From DQG towards DQG+T1+T2, one inequality at a time: singlet BeGe, (6e, 8o)

The bond length is set to 2.17 Å. H is the Coulomb Hamiltonian of 6 electrons in the 8 natural orbitals of a ¹A₁ CASSCF/def2-SVP solution, with 15 inner orbitals (8 a₁, 1 a₂, 3 b₁, 3 b₂) kept full. This finite model is defined by its integrals in double precision, and its lower bounds say nothing about the continuum.

Orbitals (C2v labels; main atomic weights):
1 (a₁): σ; Ge 4s 82%, Be 2s 14%
2 (a₁): σ; Be 2s 44%, Ge 4p 41%
3 (b₁), 4 (b₂): π; Ge 4p 80%, Be 2p 20%
5 (a₁): σ*; Ge 4p 45%, Be 2s 36%
6 (b₁), 7 (b₂): π*; Be 2p 76%, Ge 4p 20%
8 (a₁): σ*; Be 2p 56%, Ge 4p 9%, non-valence 27%

The determinant Φ with occupations |22200000⟩ lies at −2089.5741 hartree. E is H's lowest singlet eigenvalue, in millihartree (mEh) from there, and −E will be called the correlation energy. Starting from the DQG lower bound, how much does each short violated inequality of type T1 or T2 buy?

Energy bounds are rounded outwards (lower ones down, upper ones up). The gaps and percentages that follow come from the printed numbers.

⟨H⟩ is linear in the one- and two-electron density matrices (the moments), so its minimum under conditions that every state obeys is a lower bound, here certified in interval arithmetic. The minimizing moments are called the optimum. With annihilators a, occupations n = a†a and their total N, ⟨B†B⟩ ≥ 0 for any linear combination B of monomials aa (D), a†a† (Q) or a†a (G). For aaa (T1) or a†aa (T2), the three-electron terms cancel in ⟨B†B + BB†⟩ ≥ 0. The moments are spin-invariant, and obey the sum rules ⟨X(N − 6)⟩ = ⟨XS_z⟩ = 0 for X = 1 or a†a.

Full CI (328 ¹A₁ functions) gives a state Ψ with the leading weights |22200000⟩ 0.434, |22020000⟩ 0.434, |20202000⟩ 0.022, |20022000⟩ 0.022, |21101100⟩ 0.016, |21011010⟩ 0.016 and occupations 1.972, 1.829, 0.969, 0.969, 0.135, 0.057, 0.057, 0.014. With such a weight, Φ may lie well above the Hartree–Fock determinant, which would make relative gaps look smaller. Another singlet has practically the same energy, so an optimum may resemble a mixture of states more than Ψ. Ψ proves E ≤ −88.84 and is numerically exact, so a lower bound's gap to that is its own slack. DQG gives E ≥ −117.0, a gap of 32% of the correlation energy, and DQG+T1+T2 gives E ≥ −92.77 (4.4%, in 1.9 s). Each step below finds a few monomials that expose a violation in the last optimum, imposes the condition on all their combinations (a small block of its matrix), and minimizes again. Progress is given as a share of the way from DQG to DQG+T1+T2. Moments are uncertified, and those of the DQG optimum include the occupations 1.930, 1.759, 0.942, 0.942, 0.254, 0.072, 0.072, 0.029.

Step 1. The optimum violates T2 on orbitals 2 [σ], 3, 4 [π], 5 [σ*] and 6, 7 [π*]. Take B₁ = a†₂↓a₇↑a₃↑, B₂ = a†₂↓a₆↑a₄↑ and B₃ = a†₅↓a₄↑a₃↑ (braces are anticommutators).
rounded mean of | Ψ | DQG
{B₁†, B₁} = (1−n₂↓)n₃↑n₇↑ + n₂↓(1−n₃↑)(1−n₇↑) = n₂↓ − n₂↓n₃↑ − n₂↓n₇↑ + n₃↑n₇↑ | 0.458 | 0.460
{B₂†, B₂} = (1−n₂↓)n₄↑n₆↑ + n₂↓(1−n₄↑)(1−n₆↑) | 0.458 | 0.460
{B₃†, B₃} = n₃↑n₄↑(1−n₅↓) + (1−n₃↑)(1−n₄↑)n₅↓ | 0.020 | 0.011
{B₁†, B₂} = [(1−n₂↓) + n₂↓]a†₃↑a†₇↑a₆↑a₄↑ = a†₃↑a†₇↑a₆↑a₄↑ | −0.003 | 0.016
{B₁†, B₃} = −[n₃↑ + (1−n₃↑)]a†₅↓a†₇↑a₄↑a₂↓ = −a†₅↓a†₇↑a₄↑a₂↓ | 0.050 | 0.063
{B₂†, B₃} = [n₄↑ + (1−n₄↑)]a†₅↓a†₆↑a₃↑a₂↓ = a†₅↓a†₆↑a₃↑a₂↓ | 0.050 | 0.063
For B = B₁ + B₂ − 6B₃, the last column gives ⟨B†B + BB†⟩ = 0.460 + 0.460 + 36×0.011 + 2×0.016 − 12×0.063 − 12×0.063 = −0.164, against 0.430 in Ψ. Then E ≥ −117.0, with no visible gain.

Step 2. The optimum violates T2 on orbitals 1, 2 [σ]. For B = a†₁↓a₂↑a₁↑, {B†, B} = n₁↑(1−n₁↓)n₂↑ + (1−n₁↑)n₁↓(1−n₂↑) = n₁↓ − n₁↑n₁↓ + n₁↑n₂↑ − n₁↓n₂↑ has the mean 0.0038 in Ψ, but −0.0015 in that optimum. Then E ≥ −116.9, up by 0.1, and 0.4% of the way.

Step 3. The optimum violates T2 on orbitals 1, 2 [σ] and 5, 8 [σ*]. Take B₁ = a†₅↓a₈↑a₁↑ and B₂ = a†₁↓a₂↑a₁↑.
rounded mean of | Ψ | after step 2
{B₁†, B₁} = n₁↑(1−n₅↓)n₈↑ + (1−n₁↑)n₅↓(1−n₈↑) = n₅↓ − n₁↑n₅↓ + n₁↑n₈↑ − n₅↓n₈↑ | 0.0039 | 0.0025
{B₂†, B₂} = n₁↑(1−n₁↓)n₂↑ + (1−n₁↑)n₁↓(1−n₂↑) | 0.0038 | 0.0000
{B₁†, B₂} = [n₁↑ + (1−n₁↑)]a†₁↓a†₈↑a₅↓a₂↑ = a†₁↓a†₈↑a₅↓a₂↑ | −0.0021 | −0.0049
In the last column B₂ has a mean square of about zero, which by Cauchy–Schwarz leaves no room for such a cross term. For B = B₁ + B₂, ⟨B†B + BB†⟩ = 0.0025 + 0.0000 − 2×0.0049 = −0.0073, against 0.0035 in Ψ. Then E ≥ −116.7, up by 0.2, and 1.2% of the way.

Step 4. The optimum violates T2 on orbitals 4 [π], 5 [σ*], 7 [π*] and 8 [σ*]. Take B₁ = a†₇↓a₈↑a₄↑, B₂ = a†₇↓a₇↑a₅↑ and B₃ = a†₈↓a₇↑a₄↑.
rounded mean of | Ψ | after step 3
{B₁†, B₁} = n₄↑(1−n₇↓)n₈↑ + (1−n₄↑)n₇↓(1−n₈↑) = n₇↓ − n₄↑n₇↓ + n₄↑n₈↑ − n₇↓n₈↑ | 0.0168 | 0.0228
{B₂†, B₂} = n₅↑n₇↑(1−n₇↓) + (1−n₅↑)(1−n₇↑)n₇↓ | 0.0066 | 0.0071
{B₃†, B₃} = n₄↑n₇↑(1−n₈↓) + (1−n₄↑)(1−n₇↑)n₈↓ | 0.0080 | 0.0037
{B₁†, B₂} = [(1−n₇↓) + n₇↓]a†₄↑a†₈↑a₇↑a₅↑ = a†₄↑a†₈↑a₇↑a₅↑ | 0.0004 | 0.0054
{B₁†, B₃} = −[n₄↑ + (1−n₄↑)]a†₈↑a†₈↓a₇↓a₇↑ = −a†₈↑a†₈↓a₇↓a₇↑ | −0.0031 | −0.0085
{B₂†, B₃} = −[n₇↑ + (1−n₇↑)]a†₅↑a†₈↓a₇↓a₄↑ = −a†₅↑a†₈↓a₇↓a₄↑ | 0.0020 | 0.0050
For B = B₁ − B₂ + 2B₃, the last column gives ⟨B†B + BB†⟩ = 0.0228 + 0.0071 + 4×0.0037 − 2×0.0054 − 4×0.0085 − 4×0.0050 = −0.0201, against 0.0342 in Ψ. Then E ≥ −116.7, with no visible gain.

Step 5. The optimum violates T2 on orbitals 3, 4 [π] and 6, 7 [π*]. Take B₁ = a†₆↓a₇↑a₃↑, B₂ = a†₆↓a₆↑a₄↑ and B₃ = a†₇↓a₆↑a₃↑.
rounded mean of | Ψ | after step 4
{B₁†, B₁} = n₃↑(1−n₆↓)n₇↑ + (1−n₃↑)n₆↓(1−n₇↑) = n₆↓ − n₃↑n₆↓ + n₃↑n₇↑ − n₆↓n₇↑ | 0.021 | 0.026
{B₂†, B₂} = n₄↑n₆↑(1−n₆↓) + (1−n₄↑)(1−n₆↑)n₆↓ | 0.013 | 0.022
{B₃†, B₃} = n₃↑n₆↑(1−n₇↓) + (1−n₃↑)(1−n₆↑)n₇↓ | 0.026 | 0.003
{B₁†, B₂} = [(1−n₆↓) + n₆↓]a†₃↑a†₇↑a₆↑a₄↑ = a†₃↑a†₇↑a₆↑a₄↑ | −0.003 | 0.017
{B₁†, B₃} = −[n₃↑ + (1−n₃↑)]a†₇↑a†₇↓a₆↓a₆↑ = −a†₇↑a†₇↓a₆↓a₆↑ | 0.003 | −0.010
{B₂†, B₃} = −[n₆↑ + (1−n₆↑)]a†₄↑a†₇↓a₆↓a₃↑ = −a†₄↑a†₇↓a₆↓a₃↑ | −0.008 | 0.009
For B = B₁ − B₂ + B₃, the last column gives ⟨B†B + BB†⟩ = 0.026 + 0.022 + 0.003 − 2×0.017 − 2×0.010 − 2×0.009 = −0.021, against 0.088 in Ψ. Then E ≥ −116.6, up by 0.1, and 1.7% of the way.

Step 6. The optimum violates T2 on orbitals 3 [π], 5 [σ*], 6 [π*] and 8 [σ*]. Take B₁ = a†₆↓a₈↑a₃↑, B₂ = a†₆↓a₆↑a₅↑ and B₃ = a†₈↓a₆↑a₃↑.
rounded mean of | Ψ | after step 5
{B₁†, B₁} = n₃↑(1−n₆↓)n₈↑ + (1−n₃↑)n₆↓(1−n₈↑) = n₆↓ − n₃↑n₆↓ + n₃↑n₈↑ − n₆↓n₈↑ | 0.0168 | 0.0220
{B₂†, B₂} = n₅↑n₆↑(1−n₆↓) + (1−n₅↑)(1−n₆↑)n₆↓ | 0.0066 | 0.0087
{B₃†, B₃} = n₃↑n₆↑(1−n₈↓) + (1−n₃↑)(1−n₆↑)n₈↓ | 0.0080 | 0.0017
{B₁†, B₂} = [(1−n₆↓) + n₆↓]a†₃↑a†₈↑a₆↑a₅↑ = a†₃↑a†₈↑a₆↑a₅↑ | −0.0004 | −0.0060
{B₁†, B₃} = −[n₃↑ + (1−n₃↑)]a†₈↑a†₈↓a₆↓a₆↑ = −a†₈↑a†₈↓a₆↓a₆↑ | −0.0031 | −0.0087
{B₂†, B₃} = −[n₆↑ + (1−n₆↑)]a†₅↑a†₈↓a₆↓a₃↑ = −a†₅↑a†₈↓a₆↓a₃↑ | −0.0020 | −0.0052
For B = B₁ + B₂ + 2B₃, the last column gives ⟨B†B + BB†⟩ = 0.0220 + 0.0087 + 4×0.0017 − 2×0.0060 − 4×0.0087 − 4×0.0052 = −0.0301, against 0.0342 in Ψ. Then E ≥ −116.4, up by 0.2, and 2.5% of the way.

Step 7. The optimum violates T2 on orbitals 1, 2 [σ], 3, 4 [π] and 6, 7 [π*]. Take B₁ = a†₃↓a₇↑a₃↑, B₂ = a†₁↓a₄↑a₂↑ and B₃ = a†₆↓a₄↑a₃↑, with {B₁†, B₂} = 0.
rounded mean of | Ψ | after step 6
{B₁†, B₁} = n₃↑(1−n₃↓)n₇↑ + (1−n₃↑)n₃↓(1−n₇↑) = n₃↓ − n₃↑n₃↓ + n₃↑n₇↑ − n₃↓n₇↑ | 0.013 | 0.408
{B₂†, B₂} = (1−n₁↓)n₂↑n₄↑ + n₁↓(1−n₂↑)(1−n₄↑) | 0.044 | 0.055
{B₃†, B₃} = n₃↑n₄↑(1−n₆↓) + (1−n₃↑)(1−n₄↑)n₆↓ | 0.014 | 0.011
{B₁†, B₃} = −[n₃↑ + (1−n₃↑)]a†₆↓a†₇↑a₄↑a₃↓ = −a†₆↓a†₇↑a₄↑a₃↓ | 0.000 | −0.066
{B₂†, B₃} = [n₄↑ + (1−n₄↑)]a†₂↑a†₆↓a₃↑a₁↓ = a†₂↑a†₆↓a₃↑a₁↓ | 0.001 | 0.017
For B = B₁ − B₂ + 5B₃, the last column gives ⟨B†B + BB†⟩ = 0.408 + 0.055 + 25×0.011 − 10×0.066 − 10×0.017 = −0.092, against 0.397 in Ψ. Then E ≥ −116.4, with no visible gain.

Step 8. The optimum violates T2 on orbitals 1, 2 [σ], 3, 4 [π] and 6, 7 [π*]. Take B₁ = a†₄↓a₆↑a₄↑, B₂ = a†₁↓a₃↑a₂↑ and B₃ = a†₇↓a₄↑a₃↑, with {B₁†, B₂} = 0.
rounded mean of | Ψ | after step 7
{B₁†, B₁} = n₄↑(1−n₄↓)n₆↑ + (1−n₄↑)n₄↓(1−n₆↑) = n₄↓ − n₄↑n₄↓ + n₄↑n₆↑ − n₄↓n₆↑ | 0.0126 | 0.3579
{B₂†, B₂} = (1−n₁↓)n₂↑n₃↑ + n₁↓(1−n₂↑)(1−n₃↑) | 0.0445 | 0.0529
{B₃†, B₃} = n₃↑n₄↑(1−n₇↓) + (1−n₃↑)(1−n₄↑)n₇↓ | 0.0145 | 0.0112
{B₁†, B₃} = [n₄↑ + (1−n₄↑)]a†₆↑a†₇↓a₄↓a₃↑ = a†₆↑a†₇↓a₄↓a₃↑ | −0.0004 | 0.0613
{B₂†, B₃} = −[n₃↑ + (1−n₃↑)]a†₂↑a†₇↓a₄↑a₁↓ = −a†₂↑a†₇↓a₄↑a₁↓ | 0.0009 | 0.0166
For B = B₁ + B₂ − 5B₃, the last column gives ⟨B†B + BB†⟩ = 0.3579 + 0.0529 + 25×0.0112 − 10×0.0613 − 10×0.0166 = −0.0882, against 0.4146 in Ψ. Then E ≥ −116.4, with no visible gain.

Some later steps, taken in the same way:
step | type | the block's lowest eigenvalue | E ≥ | of the way | gap over −E
10 | T2 | −0.0023 | −116.4 | 2.5% | 31%
15 | T2 | −0.0017 | −116.3 | 2.9% | 31%
20 | T2 | −0.0017 | −116.1 | 3.7% | 31%
30 | T2 | −0.0013 | −115.9 | 4.5% | 30%
40 | T2 | −0.00036 | −115.8 | 5.0% | 30%

At step 10, withdrawing the block of step 1, 2, 3, 4, 5, 6, 7 or 8 would cost under 0.1, under 0.1, 0.2, 0.2, under 0.1, 0.2, under 0.1 or under 0.1 mEh. After step 40, the whole matrices still have an eigenvalue of −0.023 in T1 and −0.033 in T2.